Relaxation rate of a facilitated spin chain with a softened constraint

In equilibrium the sites of an infinite chain independently hold 0 or 1, with probabilities 1/3 and 2/3. Site i is redrawn at rate 1 if at least one of the sets {i − 1}, {i + 3} and {i + 1, i + 2} holds only 1's, and at rate 1/20 otherwise. Bound the generator's gap Δ.

All bounds are rounded outwards (lower ones down, upper ones up). The percentage width comes from the printed bounds, as does the percentage after “at least”, which is rounded down.

Minus the generator is H = Σhᵢ, where hᵢ = g(1 − average over site i), and the rate g depends on the context, which is written with a dot for that site. Comparison with independent sites gives Δ ≥ 1/20.

On 2 free sites (in parentheses) between fixed ones, the nonzero blocks of H are
0(00,01,10,11)000: [[4,−2,−2,0], [−1,3,0,−2], [−1,0,41,−40], [0,−1,−20,21]]/60, characteristic polynomial x(20x − 1)(1200x² − 1320x + 101), eigenvalues 0, 1/20, (33 − √786)/60, (33 + √786)/60
0(00,01,10,11)001: [[42,−40,−2,0], [−20,22,0,−2], [−1,0,41,−40], [0,−1,−20,21]]/60, eigenvalues 0, 1/20, 1, 21/20
0(00,01,10,11)010 (and 4 more with this spectrum): [[42,−2,−40,0], [−1,41,0,−40], [−20,0,60,−40], [0,−20,−20,40]]/60, characteristic polynomial x(x − 1)(60x² − 123x + 44), eigenvalues 0, 0.462, 1, 1.59
0(00,01,10,11)011 (and 7 more with this spectrum): [[4,−2,−2,0], [−1,3,0,−2], [−1,0,3,−2], [0,−1,−1,2]]/3, eigenvalues 0, 1 (×2), 2
0(00,01,10,11)100: [[4,−2,−2,0], [−1,41,0,−40], [−1,0,41,−40], [0,−20,−20,40]]/60, characteristic polynomial x(60x − 41)(60x² − 85x + 6), eigenvalues 0, 0.0745, 41/60, 1.34

On 3 free sites, the slowest blocks of H are
0(000,001,010,011,100,101,110,111)000: [[6,−2,−2,0,−2,0,0,0], [−1,5,0,−2,0,−2,0,0], [−1,0,43,−40,0,0,−2,0], [0,−1,−20,61,0,0,0,−40], [−1,0,0,0,43,−2,−40,0], [0,−1,0,0,−1,42,0,−40], [0,0,−1,0,−20,0,61,−40], [0,0,0,−20,0,−20,−20,60]]/60, eigenvalues 0, 0.0743, 0.115, (52 − √843)/60, 0.528, …
0(000,001,010,011,100,101,110,111)001: [[44,−40,−2,0,−2,0,0,0], [−20,24,0,−2,0,−2,0,0], [−1,0,43,−40,0,0,−2,0], [0,−1,−20,61,0,0,0,−40], [−1,0,0,0,81,−40,−40,0], [0,−1,0,0,−20,61,0,−40], [0,0,−1,0,−20,0,61,−40], [0,0,0,−20,0,−20,−20,60]]/60, eigenvalues 0, 0.0743, 0.412, 1, 1.02, …
0(000,001,010,011,100,101,110,111)010: [[44,−2,−40,0,−2,0,0,0], [−1,43,0,−40,0,−2,0,0], [−20,0,62,−40,0,0,−2,0], [0,−20,−20,80,0,0,0,−40], [−1,0,0,0,43,−2,−40,0], [0,−1,0,0,−1,42,0,−40], [0,0,−1,0,−20,0,61,−40], [0,0,0,−20,0,−20,−20,60]]/60, eigenvalues 0, 0.287, 0.462, 0.590, 1, …

Upper bounds. A test function Σₓe^(ikx)uₓ gives Δ ≤ f/S, its Dirichlet form over its variance, per site. Below, [w] is 1 where the string w occurs and 0 elsewhere. For u = [0] at k = 0, f sums probability × rate × |change|² over one direction of each move that contributes: (1→0)11 8/27 × 1/3 × 1; 0(1→0)000 2/243 × 1/60 × 1; 0(1→0)001 4/243 × 1/3 × 1; 0(1→0)010 4/243 × 1/60 × 1; 0(1→0)011 8/243 × 1/3 × 1; 0(1→0)100 4/243 × 1/60 × 1; 0(1→0)101 8/243 × 1/3 × 1; 1(1→0)0 4/27 × 1/3 × 1; 1(1→0)10 8/81 × 1/3 × 1. S is the Fourier sum of the covariances at all distances, and both come from unrounded values. The best few distinct bounds from each length of string, with k the best multiple of π/2 or π/3 for each u:
u | mean | covariance at distance 0, 1, … | k | S | f | Δ ≤
[0] | 1/3 | 2/9 | 0 | 2/9 | 305/1458 | 305/324
[00] | 1/9 | 8/81, 2/81 | 0 | 4/27 | 587/3645 | 587/540
[01] | 2/9 | 14/81, −4/81 | π | 22/81 | 2131/7290 | 1.08
[101] | 4/27 | 92/729, −16/729, 8/729 | π | 140/729 | 724/3645 | 181/175
[111] | 8/27 | 152/729, 80/729, 32/729 | 0 | 376/729 | 472/729 | 59/47
[0000] | 1/81 | 80/6561, 26/6561, 8/6561, 2/6561 | 0 | 152/6561 | 1076/32805 | 269/190
[00000] | 1/243 | 242/59049, 80/59049, 26/59049, 8/59049, … | 0 | 158/19683 | 0.0112 | 1.40
[000000] | 1/729 | 0.00137, 0.000455, 80/531441, 26/531441, … | 0 | 0.00272 | 0.00383 | 1.41
Optimizing u on 2, 3, 7, 9 sites (2, 4, 64, 256 parameters, 0.6 s) gives Δ ≤ 0.925, 0.922, 0.811, 0.801 at k = 0.

Lower bounds. Let εₘ be the least nonzero level of m consecutive terms with the worst fixed boundary. Terms more than 3 apart commute, so their products are ≥ 0, and ‖h‖ ≤ 1. Squaring the block and adding its translates, as Knabe did, then gives Δ ≥ (mεₘ − 3²)/(m − 3), which no length below makes positive. More flexibly, a semidefinite program makes Σᵢⱼhᵢhⱼ/(m − |i − j|) − γΣhᵢ/m + Y⊗1 − 1⊗Y ≥ 0 on the block, where Y acts on the excited states of m − 1 terms, within each class of strings that they connect. Over all translates Y cancels and only distant products are missing, so H² ≥ γH and Δ ≥ γ.
m | largest matrix | εₘ ≥ | that boundary | unknowns in Y | γ | seconds
4 | 16 | 0.1311 | 0…000 | 448 | 0.214 | 0.2
5 | 32 | 0.1615 | 0…000 | 1920 | 0.294 | 3
6 | 64 | 0.1921 | 0…000 | 7936 | 0.359 | 116
7 | 128 | 0.2224 | 0…000 | – | not run | 0.2
8 | 256 | 0.2477 | 0…000 | – | not run | 0.8

What mattered at m = 5. Each version of that inequality is limited by a worst block state (uncertified), whose products at distance 0, 1, … add up to about the best γ, in units of its energy. With Y = 0 it has 14, 36, 22, 13, 15% of its energy on successive terms, whereas Y forces equal shares.
version | % of its energy in the leading contexts | products by distance | γ
Y = 0 | 0·001: 47, 0·000: 20, 1·010: 13, 0·100: 6, the rest: 14 | 0.7168, −0.2153, 0.0255, −0.5372, 0.0497 | 0.0395
no products beyond distance 3 | 0·000: 94, 1·000: 3, 0·001: 2, the rest: 1 | 0.106, 0.025, 0.060, 0.025 | 0.215
full | 0·000: 98, 1·000: 1, 0·001: 1, the rest: <1 | 0.072, 0.043, 0.064, 0.044, 0.073 | 0.294

So 0.359 ≤ Δ ≤ 0.801, a width of 55% of the upper bound. The level ε₈ ≤ 0.2478, with 5, 6, 8, 11, 14, 18, 20, 18% of its energy on successive terms, lies at least 30% below Δ: the ends put it inside the bulk gap.